Casimir inequalities for a spin-(½, 1, 1, ½, ½) Heisenberg strip with five sites, one square and two pendant spins per cell

Each cell n ∈ ℤ has spins aₙ, bₙ, cₙ, dₙ and fₙ of lengths ½, 1, 1, ½ and ½ (ħ = 1), and

H = Σₙ [aₙ·bₙ + bₙ·dₙ + 2 (bₙ·fₙ + fₙ·bₙ₊₁ + cₙ·fₙ + fₙ·cₙ₊₁)].

Bound the ground-state energy per cell, e, in exact rationals by adding angular momenta.

Bounds and percentage ranges are rounded outwards (lower ends down, upper ends up), but a fraction's decimal after ≈ is rounded to the nearest. The gap and percentages come from the printed bounds.

Averaged over n, let x = ⟨aₙ·bₙ + bₙ·dₙ⟩/2, y = ⟨bₙ·fₙ + fₙ·bₙ₊₁⟩/2 and z = ⟨cₙ·fₙ + fₙ·cₙ₊₁⟩/2, so that e = 2x + 4y + 4z. A block here is two groups of spins, with one coupling inside each and one between them. The pairs in a group of total length A add up to [A(A + 1) − Σs(s + 1)]/2, and groups of lengths A ≥ B have a scalar product in [−B(A + 1), AB]. A block's lowest level, averaged over its images under the lattice's symmetries, is a linear inequality on the means, and a linear program combines these.

Single bonds give x ≥ −1, y ≥ −1 and z ≥ −1, so e ≥ −2 − 4 − 4 = −10.

Blocks of three spins:
- f₁·(b₁ + c₁) ≥ −½×(2 + 1), so y + z ≥ −3/2 (the last optimum had −2).
Then e = 2x + 4(y + z) ≥ −2 − 6 = −8. An optimal point is x = −1, y = −3/4, z = −3/4.

Blocks of four spins:
- b₁·(a₁ + d₁ + f₁) ≥ −1×(3/2 + 1), so 2x + y ≥ −5/2 (was −11/4).
- f₁·(b₁ + c₁ + b₂) ≥ −½×(3 + 1), so 2y + z ≥ −2 (was −9/4).
- f₁·(c₁ + b₂ + c₂) ≥ −½×(3 + 1), so y + 2z ≥ −2 (was −9/4).
Then e = (2x + y) + (2/3)(2y + z) + (5/3)(y + 2z) ≥ −5/2 − 4/3 − 10/3 = −43/6 ≈ −7.1667. An optimal point is x = −11/12, y = −2/3, z = −2/3.

Blocks of five spins:
- f₁·(b₁ + c₁ + b₂ + c₂) ≥ −½×(4 + 1), so y + z ≥ −5/4 (was −4/3).
Then e = (2x + y) + 2(y + z) + (y + 2z) ≥ −5/2 − 5/2 − 2 = −7. An optimal point is x = −1, y = −1/2, z = −3/4. Such blocks of six gain nothing in x, y and z alone.

All two-group blocks of up to six among seven consecutive spins (ordered a₁, b₁, c₁, d₁, f₁, a₂, …), with 16 unknowns, stay at −7.

From above, take products of blocks in which two groups at full length are coupled to their least total spin. The projection theorem gives the moments, and a bond between blocks has their product. Periods of 1 and 2 cells were searched.
- Single spins, repeated every cell: point a₁, d₁, f₁ up and b₁, c₁ down. Then x = −1/2, y = −1/2 and z = −1/2, so e ≤ −5.
- Pairs: nothing lower was found.
- Up to five spins, repeated every two cells: couple b₁ + c₁ + b₂ + c₂ (spin 4) with f₁ to total spin 7/2, pointing down, so that, for example, ⟨b₁·f₁⟩ = −5/8, ⟨bᶻ₁⟩ = −35/36 and ⟨fᶻ₁⟩ = 7/18; point a₁, d₁, a₂, d₂, f₂ up. Then x = −35/72, y = (−2×5/8 − 2×35/72)/4 = −5/9 and z = (−2×5/8 − 2×35/72)/4 = −5/9, so e ≤ −65/12 ≈ −5.4167.

Numerically, weighted clusters of 10 spins certify e ≥ −6.482 (0.3 s for the best cluster tried), and a matrix-product state of bond dimension 32 certifies e ≤ −6.348 (1 s). The gap between the rational bounds −7 and −65/12 is 1.58, about 25% of |e| ≈ 6.348. By the numerical bounds, the rational lower bound's own error is 32 to 42% of that gap.

The matrix-product state has x = −0.7990, y = −0.5549 and z = −0.6328 (uncertified). Its excess over −7 is the sum of each inequality's slack times its multiplier:

inequality | slack | multiplier | product
2x + y ≥ −5/2 | 0.3471 | 1 | 0.3471
y + z ≥ −5/4 | 0.0623 | 2 | 0.1246
y + 2z ≥ −2 | 0.1795 | 1 | 0.1795

These products, from the rounded means, add up to 0.6512.